Ground-space overlaps and the gap of a 4-state chain with a matrix-product ground state

On an infinite chain with the states |0⟩, |1⟩, |2⟩, |3⟩, Ω has amplitudes ⋯A(s₁)A(s₂)⋯, where
A(0) = [[2,−2], [0,0]]
A(1) = [[3,0], [0,1]]
A(2) = [[2,2], [0,3]]
A(3) = [[1,−3], [−1,0]]
In H = Σhᵢ, each h projects 2 adjacent sites on the kernel of their density matrix in Ω. Bound the bulk gap Δ.

All bounds are rounded outwards (lower ones down, upper ones up). Percentages come from the printed bounds.

The entries of A(s₁)A(s₂) give the 2-site states that occur in Ω:
(1,1): 4|00⟩ + 6|01⟩ + 4|02⟩ + 4|03⟩ + 6|10⟩ + 9|11⟩ + 6|12⟩ + 3|13⟩ + 4|20⟩ + 6|21⟩ + 4|22⟩ + 2|30⟩ + 3|31⟩ + 2|32⟩ + 4|33⟩
(1,2): −4|00⟩ − 2|01⟩ − 2|02⟩ − 6|03⟩ − 6|10⟩ + 6|12⟩ − 9|13⟩ − 4|20⟩ + 2|21⟩ + 10|22⟩ − 6|23⟩ − 2|30⟩ − 3|31⟩ − 7|32⟩ − 3|33⟩
(2,1): −|13⟩ − 3|23⟩ − 2|30⟩ − 3|31⟩ − 2|32⟩ − |33⟩
(2,2): |11⟩ + 3|12⟩ + 3|21⟩ + 9|22⟩ + 2|30⟩ − 2|32⟩ + 3|33⟩
They span 4 of 16 dimensions. Products of length 1 span all 2×2 matrices and 2 sites have exactly 4 zero-energy states. So on any longer stretch those differ only by their end indices, and Ω is the infinite chain's only one.

Lower bounds. Let εₘ be the least nonzero level of m consecutive terms with open ends. Terms more than 1 apart commute, so their products are ≥ 0, and ‖h‖ ≤ 1. Squaring the block and adding its translates, as Knabe did, then gives Δ ≥ (mεₘ − 1)/(m − 1), which no length below makes positive. A semidefinite program also finds a γ for which H² − γH splits into positive m-term pieces and positive distant products, so Δ ≥ γ.
m | largest matrix | εₘ ≥ | unknowns in the program | γ | seconds
2 | 64 | 0.2549 | 78 | fails (≈ −0.012) | 0.06
3 | 256 | 0.1248 | 1830 | 0.0211 | 5
4 | 1024 | 0.0731 | – | not run | 1

The transfer map E(X) = ΣA(s)XA(s)ᵀ is [[18,−3,−3,17], [−1,9,3,6], [−1,3,9,6], [1,0,0,10]] on X₁₁,X₁₂,X₂₁,X₂₂. From (x − 6)(x − 20)(x² − 20x + 93) = 0 its top eigenvalue is λ = 20, with left eigenvector L = [[8,−3], [−3,10]] and right R = [[20,−1], [−1,2]]. The next in modulus is 12.65, so the correlation length is 2.18.

Inner products of n-site ground states are entries of Eⁿ:
E²: [[347,−90,−90,440], [−24,93,57,115], [−24,57,93,115], [28,−3,−3,117]]
E³: [[6866,−2121,−2121,9219], [−467,1080,864,1642], [−467,864,1080,1642], [627,−120,−120,1610]]
They fix δ = ‖G_XY G_YZ − G_XYZ‖, where G projects on the zero-energy states of adjacent stretches X, Y, Z. Following Fannes, Nachtergaele and Werner, cover the chain by blocks XY of m terms, s = |X| = |Z| sites apart. Each is at least εₘ(1 − G), and those projectors add up to an operator with gap at least 1 − 2δ. Averaging over the s placements gives Δ ≥ (s/m)εₘ(1 − 2δ):
2+1+2 sites: δ ≤ 0.867, no bound
2+2+2 sites: δ ≤ 0.664, no bound
3+2+3 sites: δ ≤ 0.699, no bound
Longer blocks need no diagonalization, as H_XYZ ≥ (H_XY + H_YZ)/2 has at least (1 − δ)/2 times the gap of its parts. On 2+3+2 sites δ ≤ 0.5, so ε₆ ≥ 0.0182. On 3+4+3 sites δ ≤ 0.38, so ε₉ ≥ 0.00564. Then 5+5+5 sites have δ ≤ 0.227, so Δ ≥ (5/9)·0.00564·0.546 ≥ 0.00171.
Nachtergaele's martingale method instead sorts an excitation by the leftmost site Z at which it leaves the ground space. If YZ has n sites and m terms, X is infinite and δ√n < 1, then Δ ≥ εₘ(1 − δ√n)²/m:
∞+2+1 sites: δ ≤ 0.65, δ√3 ≤ 1.126, no bound
∞+3+1 sites: δ ≤ 0.473, δ√4 ≤ 0.946, Δ ≥ 0.1248·0.054²/3 ≥ 0.000121
∞+4+1 sites: δ ≤ 0.333, δ√5 ≤ 0.745, Δ ≥ 0.0731·0.255²/4 ≥ 0.00118

One site has density matrix [[768,1026,630,606], [1026,1478,993,763], [630,993,784,463], [606,763,463,690]]/3720. A single mode Σₓe^(ikx)(Oₓ − ⟨O⟩)Ω is orthogonal to Ω, so Δ is at most its energy f/S, where f and S are the Fourier sums over all x of ⟨O₀†HOₓ⟩ and of the connected Cₓ = ⟨O₀†Oₓ⟩. Cₓ and S come from unrounded values. The 9 best distinct bounds from the |s⟩⟨t|, with k the best multiple of π/2 or π/3 for each O:
O | ⟨O⟩ | C₀, C₁, C₂ | f | k | S | Δ ≤
|1⟩⟨0| | 171/620 | 0.130, 0.00909, 0.00457 | 0.188 − 0.0170 cos k | 0 | 0.170 | 1.01
|1⟩⟨3| | 0.205 | 0.143, 0.00591, 0.0110 | 0.184 − 0.0354 cos k | 0 | 0.233 | 0.638
|2⟩⟨0| | 21/124 | 0.178, 0.0100, 0.00352 | 0.2584 − 0.03811 cos k | 0 | 0.2096 | 1.06
|2⟩⟨2| | 98/465 | 0.166, 0.0131, 0.00927 | 0.2389 − 0.04113 cos k | 0 | 0.2460 | 0.804
|2⟩⟨3| | 0.124 | 0.170, 0.0154, 0.0105 | 0.24227 − 0.023713 cos k | 0 | 0.25963 | 0.842
|3⟩⟨0| | 101/620 | 0.180, 0.00362, 0.00570 | 0.1588 − 0.06999 cos k | 0 | 0.2270 | 0.392
|3⟩⟨1| | 0.205 | 0.355, 0.00591, 0.0110 | 0.300 − 0.119 cos k | 0 | 0.444 | 0.408
|3⟩⟨2| | 0.124 | 0.195, 0.0154, 0.0105 | 0.1896 − 0.03301 cos k | 0 | 0.2849 | 0.550
|3⟩⟨3| | 23/124 | 0.151, 0.0195, 0.00676 | 0.1544 − 0.005383 cos k | 0 | 0.2092 | 0.713
Optimizing a plane wave of one tensor that replaces the A's on 1, 2, 3, 4 sites (12, 48, 192, 768 parameters, 4 s) gives Δ ≤ 0.0446, 0.0437, 0.0432, 0.0428 at k = 0.

So 0.0211 ≤ Δ ≤ 0.0428, a width of 51% of the upper bound. Overlapping blocks reach 4.0% of the upper bound, and the martingale method 2.8%.